Bounds on He₅⁸⁺ (twisted bow tie, R = 1.25 bohr) carried over from other molecules

Two electrons move in the continuum around fixed nuclei: the equilateral triangles He(1)–He(2)–He(3) and He(1)–He(4)–He(5), of side R, point in opposite directions from He(1), in perpendicular planes, where R = 1.25. In atomic units Ĥ = h₁ + h₂ + 1/r₁₂, with h = −∇²/2 − 2/r_He(1) − 2/r_He(2) − 2/r_He(3) − 2/r_He(4) − 2/r_He(5). Energies omit the nuclear repulsion, 6·4/1.25 + 4·4/2.3385 ≈ 26.042. The point group is D2d, with He(1) at (0, 0, 0) and He(2) at (0.44, −0.44, 1.08) and the others placed by symmetry. How well do certified results for other charges and sizes bound the energy E of its lowest singlet and triplet, with no new integral?

Bounds are rounded outwards (lower ones down, upper ones up), with L/κ and its weighted sum rounded down and the cost of missing charge up. Percentages come from the printed numbers.

Let another molecule have the certified lower bound L, and fit on some of these centres when enlarged κ times. Scaling gives κT − ΣZ/r + 1/r₁₂ ≥ L/κ with its charges Z, where T is the kinetic energy. Averaging over equivalent placings shares those charges out. From a library of solved molecules of comparable charge and size, a linear program picks some, with weights w that use no more repulsion than Ĥ has (Σw ≤ 1), and leave a share t = 1 − Σwκ ≥ 0 of T. If charges totalling z are missing once w is rounded down, they and tT are bounded like a hydrogenic atom, which costs z²/t for singlets and 5z²/(8t) for triplets. Then E is at least Σ wL/κ less that cost. Each row names a molecule, its charges and the centres that it is put on, and κ is the first two centres' distance here over that in the molecule (rounded up if irrational).

singlets of diatomics | L | κ | Z at He(1) | Z at He(2) | L/κ | w
Li₂⁴⁺ (3, 3) on He(1), He(2) | −10.670 | 1.25/3 = 5/12 | 3 | 0.75 | −25.608 | 0.017
C₂¹⁰⁺ (6, 6) on He(1), He(2) | −44.857 | 1.25/1.25 = 1 | 6 | 1.5 | −44.857 | 0.324
N₂¹²⁺ (7, 7) on He(2), He(4) | −57.682 | 2.338536/1.5 ≈ 1.55903 | 0 | 3.5 | −36.999 | 0.428
weighted sum |  | 74876113/75000000 | 1.995 | 1.99675 | −30.8046 | 0.769

With z = 0.005 + 4·0.00325 and t = 123887/75000000, E ≥ −30.8046 − 0.1962 = −31.0008.

singlets of up to three centres | L | κ | Z at He(1) | Z at He(2) | L/κ | w
Be₂⁶⁺ (4, 4) on He(2), He(4) | −18.805 | 2.338536/2.5 ≈ 0.93542 | 0 | 2 | −20.104 | 0.189
C₂¹⁰⁺ (6, 6) on He(2), He(4) | −43.354 | 2.338536/1.5 ≈ 1.55903 | 0 | 3 | −27.809 | 0.207
Be₃¹⁰⁺ (4, 4, 4) on He(1), He(2), He(3) | −29.317 | 1.25/1.25 = 1 | 4 | 2 | −29.317 | 0.5
weighted sum |  | 0.99951359 | 2 | 1.999 | −24.2147 | 0.896

With z = 4·0.001 and t = 0.00048641, E ≥ −24.2147 − 0.0329 = −24.2476.

singlets of up to five centres | L | κ | Z at He(1) | Z at He(2) | L/κ | w
Be₃¹⁰⁺ (4, 4, 4) on He(1), He(2), He(3) | −29.317 | 1.25/1.25 = 1 | 4 | 2 | −29.317 | 1/3
He₄H⁷⁺ (1, 2, 2, 2, 2) on He(1), He(2), He(3), He(4), He(5) | −13.193 | 1.25/1.25 = 1 | 1 | 2 | −13.193 | 2/3
weighted sum |  | 1 | 2 | 2 | −18.5677 | 1

No charge is missing, so E ≥ −18.5677. From above, the library's best singlet trial function for this shape, that of He₄H⁷⁺ (1, 2, 2, 2, 2) on He(1), He(2), He(3), He(4), He(5), with κ = 1, has T ≤ 3.441, 1/r₁₂ ≤ 0.708 and Σ1/r ≥ 2.324 at He(1) and 1.877 at He(2)/He(3)/He(4)/He(5), so E ≤ 3.441 + (0.708 − 2·2.324 − 8·1.877) ≤ −15.515.

triplets of diatomics | L | κ | Z at He(1) | Z at He(2) | L/κ | w
Li₂⁴⁺ (3, 3) on He(1), He(2) | −10.670 | 1.25/3 = 5/12 | 3 | 0.75 | −25.608 | 0.017
C₂¹⁰⁺ (6, 6) on He(1), He(2) | −44.837 | 1.25/1.25 = 1 | 6 | 1.5 | −44.837 | 0.324
N₂¹²⁺ (7, 7) on He(2), He(4) | −57.681 | 2.338536/1.5 ≈ 1.55903 | 0 | 3.5 | −36.999 | 0.428
weighted sum |  | 74876113/75000000 | 1.995 | 1.99675 | −30.7981 | 0.769

With z = 0.005 + 4·0.00325 and t = 123887/75000000, E ≥ −30.7981 − 0.1226 = −30.9207.

triplets of up to three centres | L | κ | Z at He(1) | Z at He(2) | L/κ | w
Be₂⁶⁺ (4, 4) on He(2), He(4) | −18.805 | 2.338536/2.5 ≈ 0.93542 | 0 | 2 | −20.104 | 0.349
C₂¹⁰⁺ (6, 6) on He(2), He(4) | −43.352 | 2.338536/1.5 ≈ 1.55903 | 0 | 3 | −27.808 | 0.1
Li₃⁷⁺ (3, 3, 3) on He(1), He(2), He(3) | −16.639 | 1.25/1.5 = 5/6 | 3 | 1.5 | −19.967 | 0.2
Be₃¹⁰⁺ (4, 4, 4) on He(1), He(2), He(3) | −28.469 | 1.25/1.25 = 1 | 4 | 2 | −28.469 | 0.349
weighted sum |  | 149704687/150000000 | 1.996 | 1.996 | −23.7262 | 0.998

With z = 0.004 + 4·0.004 and t = 295313/150000000, E ≥ −23.7262 − 0.1270 = −23.8532.

triplets of up to five centres | L | κ | Z at He(1) | Z at He(2) | L/κ | w
Be₃¹⁰⁺ (4, 4, 4) on He(1), He(2), He(3) | −28.469 | 1.25/1.25 = 1 | 4 | 2 | −28.469 | 1/3
He₄H⁷⁺ (1, 2, 2, 2, 2) on He(1), He(2), He(3), He(4), He(5) | −12.903 | 1.25/1.25 = 1 | 1 | 2 | −12.903 | 2/3
weighted sum |  | 1 | 2 | 2 | −18.0917 | 1

No charge is missing, so E ≥ −18.0917. From above, the library's best triplet trial function for this shape, that of He₄H⁷⁺ (1, 2, 2, 2, 2) on He(1), He(2), He(3), He(4), He(5), with κ = 1, has T ≤ 4.220, 1/r₁₂ ≤ 0.525 and Σ1/r ≥ 2.039 at He(1) and 1.950 at He(2)/He(3)/He(4)/He(5), so E ≤ 4.220 + (0.525 − 2·2.039 − 8·1.950) ≤ −14.933.

Solving this system directly shows the losses. In brackets is each bound's distance from the direct upper bound, relative to the ionization energy (the ion's ground energy, from a separate trial function, less this level's upper bound: −8.540 + 15.980 = 7.440 for ¹A₁, −8.540 + 15.212 = 6.672 for ³B₂):

spin | direct enclosure | direct, without electron repulsion | carried lower bounds | carried upper bound
singlet | [−15.981069, −15.980889] | −17.090 (15%) | −31.0008 (202%), −24.2476 (111%), −18.5677 (35%) | −15.515 (6.3%)
triplet | [−15.212805, −15.212692] | −15.887 (10%) | −30.9207 (235%), −23.8532 (130%), −18.0917 (43%) | −14.933 (4.2%)